Casimir inequalities for a spin-(½, 3/2, ½) Heisenberg strip with three sites, one square and one hexagon per cell

Each cell n ∈ ℤ has spins aₙ, bₙ and cₙ of lengths ½, 3/2 and ½ (ħ = 1), and

H = Σₙ [2 (aₙ·bₙ + bₙ·cₙ) + aₙ·bₙ₊₁ + bₙ·cₙ₊₁ + cₙ·aₙ₊₂].

Bound the ground-state energy per cell, e, in exact rationals by adding angular momenta.

Bounds and percentage ranges are rounded outwards (lower ends down, upper ends up), but a fraction's decimal after ≈ is rounded to the nearest. The gap and percentages come from the printed bounds.

Averaged over n, let x = ⟨aₙ·bₙ + bₙ·cₙ⟩/2, y = ⟨aₙ·bₙ₊₁ + bₙ·cₙ₊₁⟩/2 and z = ⟨cₙ·aₙ₊₂⟩, so that e = 4x + 2y + z. A block here is two groups of spins, with one coupling inside each and one between them. The pairs in a group of total length A add up to [A(A + 1) − Σs(s + 1)]/2, and groups of lengths A ≥ B have a scalar product in [−B(A + 1), AB]. A block's lowest level, averaged over its images under the lattice's symmetries, is a linear inequality on the means, and a linear program combines these.

Single bonds give x ≥ −5/4, y ≥ −5/4 and z ≥ −3/4, so e ≥ −5 − 5/2 − 3/4 = −33/4 = −8.25.

Blocks of three spins:
- a₁·(b₁ + b₂) ≥ −½×(3 + 1), so x + y ≥ −2 (the last optimum had −5/2).
- c₁·(b₁ + a₃) ≥ −½×(2 + 1), so x + z ≥ −3/2 (was −2).
Then e = x + 2(x + y) + (x + z) ≥ −5/4 − 4 − 3/2 = −27/4 = −6.75. An optimal point is x = −5/4, y = −3/4, z = −1/4. Such blocks of four, five or six gain nothing in x, y and z alone.

Bring in the uncoupled p = ⟨bₙ·bₙ₊₁⟩ and q = ⟨bₙ·aₙ₊₂ + cₙ·bₙ₊₂⟩/2, which must cancel in the end:
- With b₁ + b₂ of length 0, 1, 2 or 3, 6 a₁·(b₁ + b₂) + b₁·b₂ is at least 0 − 15/4 = −15/4, −6 − 11/4 = −35/4, −9 − 3/4 = −39/4 or −12 + 9/4 = −39/4, so 6x + 6y + p ≥ −39/4.
- With b₁ + c₁ and b₂ + a₃ of lengths (1, 1), (1, 2), (2, 1) or (2, 2), −2 (b₁ + c₁)·(b₂ + a₃) + b₁·c₁ + 2 b₂·a₃ is at least −2 − 5/4 − 5/2 = −23/4, −4 − 5/4 + 3/2 = −15/4, −4 + 3/4 − 5/2 = −23/4 or −8 + 3/4 + 3/2 = −23/4, so x − 2z − 2p − 2q ≥ −23/4.
- With b₁ + a₃ of length 1 or 2, 4 c₁·(b₁ + a₃) + b₁·a₃ is at least −4 − 5/4 = −21/4 or −6 + 3/4 = −21/4, so 4x + 4z + q ≥ −21/4.
Then e = (1/2)x + (1/3)(6x + 6y + p) + (1/6)(x − 2z − 2p − 2q) + (1/3)(4x + 4z + q) ≥ −5/8 − 13/4 − 23/24 − 7/4 = −79/12 ≈ −6.5833. An optimal point is x = −5/4, y = −3/4, z = −1/12, p = 9/4, q = 1/12.

Bring in the uncoupled r = ⟨bₙ·aₙ₊₁ + cₙ·bₙ₊₁⟩/2, which must cancel in the end:
- With b₁ + c₁ and b₂ + a₃ of lengths (1, 1), (1, 2), (2, 1) or (2, 2), −2 (b₁ + c₁)·(b₂ + a₃) + 2 b₁·c₁ + b₂·a₃ is at least −2 − 5/2 − 5/4 = −23/4, −4 − 5/2 + 3/4 = −23/4, −4 + 3/2 − 5/4 = −15/4 or −8 + 3/2 + 3/4 = −23/4, so 2x − 2z − 2p − 2q − r ≥ −23/4.
- With c₁ + a₃ of length 0 or 1, 2 (c₁ + a₃)·(b₁ + b₂ + b₃) + 11 c₁·a₃ is at least 0 − 33/4 = −33/4 or −11 + 11/4 = −33/4, so 4x + 11z + 4q + 4r ≥ −33/4.
- With b₂ + a₃ of length 1 or 2, −4 b₁·(b₂ + a₃) + 3 b₂·a₃ is at least −6 − 15/4 = −39/4 or −12 + 9/4 = −39/4, so −4p − 4q + 3r ≥ −39/4.
Then e = (25/41)x + (1/3)(6x + 6y + p) + (31/246)(2x − 2z − 2p − 2q − r) + (11/41)(4x + 4z + q) + (2/123)(4x + 11z + 4q + 4r) + (5/246)(−4p − 4q + 3r) ≥ −125/164 − 13/4 − 713/984 − 231/164 − 11/82 − 65/328 = −3187/492 ≈ −6.4776. An optimal point is x = −5/4, y = −353/492, z = −7/164, p = 337/164, q = −13/164, r = −101/164.

All two-group blocks of up to six among nine consecutive spins (ordered a₁, b₁, c₁, a₂, …), with 16 unknowns, give e ≥ −6.4177 from 15 inequalities, a separate certificate that is not printed. The uncoupled p, q and r were picked with hindsight, by trying subsets of the means in this program's certificate.

From above, take products of blocks in which two groups at full length are coupled to their least total spin. The projection theorem gives the moments, and a bond between blocks has their product. Periods of 1, 2 and 3 cells were searched.
- Single spins, repeated every cell: point a₁, c₁ up and b₁ down. Then x = −3/4, y = −3/4 and z = 1/4, so e ≤ −17/4 = −4.25.
- Pairs, repeated every cell: couple b₁ with c₁ to total spin 1, pointing down, so that ⟨b₁·c₁⟩ = −5/4, ⟨bᶻ₁⟩ = −5/4 and ⟨cᶻ₁⟩ = 1/4; point a₁ up. Then x = (−5/8 − 5/4)/2 = −15/16, y = (−5/8 − 5/16)/2 = −15/32 and z = 1/8, so e ≤ −73/16 = −4.5625.
- Up to five spins, repeated every cell: couple b₁ with a₁ + c₁ (spin 1) to total spin ½, pointing up, so that, for example, ⟨a₁·b₁⟩ = −5/4, ⟨bᶻ₁⟩ = 5/6 and ⟨aᶻ₁⟩ = −1/6. Then x = −5/4, y = −5/36 and z = 1/36, so e ≤ −21/4 = −5.25.

Numerically, locally translation-invariant density matrices on 9 spins certify e ≥ −5.992 (2 s for the best cluster tried), and a matrix-product state of bond dimension 32 certifies e ≤ −5.897 (1 s). The gap between the rational bounds −6.4177 (from all two-group blocks) and −21/4 is 1.17, about 20% of |e| ≈ 5.897. By the numerical bounds, the rational lower bound's own error is 36 to 45% of that gap.

The matrix-product state has x = −1.1268, y = −0.7199, z = 0.0494, p = 1.7082, q = −0.2630 and r = −0.4456 (uncertified). Its excess over −3187/492 is the sum of each inequality's slack times its multiplier:

inequality | slack | multiplier | product
x ≥ −5/4 | 0.1232 | 25/41 | 0.0751
6x + 6y + p ≥ −39/4 | 0.3780 | 1/3 | 0.1260
2x − 2z − 2p − 2q − r ≥ −23/4 | 0.9528 | 31/246 | 0.1201
4x + 4z + q ≥ −21/4 | 0.6774 | 11/41 | 0.1817
4x + 11z + 4q + 4r ≥ −33/4 | 1.4518 | 2/123 | 0.0236
−4p − 4q + 3r ≥ −39/4 | 2.6324 | 5/246 | 0.0535

These products, from the rounded means, add up to 0.5800.

With coupling J on the y and z bonds, e = 4x + 2Jy + Jz. Keep to coupled pairs. Other blocks then matter too:
- c₂·(b₁ + b₂ + a₄) ≥ −½×(7/2 + 1), so x + y + z ≥ −9/4.
- c₂·(b₁ + a₄) ≥ −½×(2 + 1), so y + z ≥ −3/2.

J | optimal x, y, z | e ≥
0 to 2 | −5/4, −3/4, −1/4 | −5 − (7/4)J
2 to 8 | −3/4, −5/4, −1/4 | −3 − (11/4)J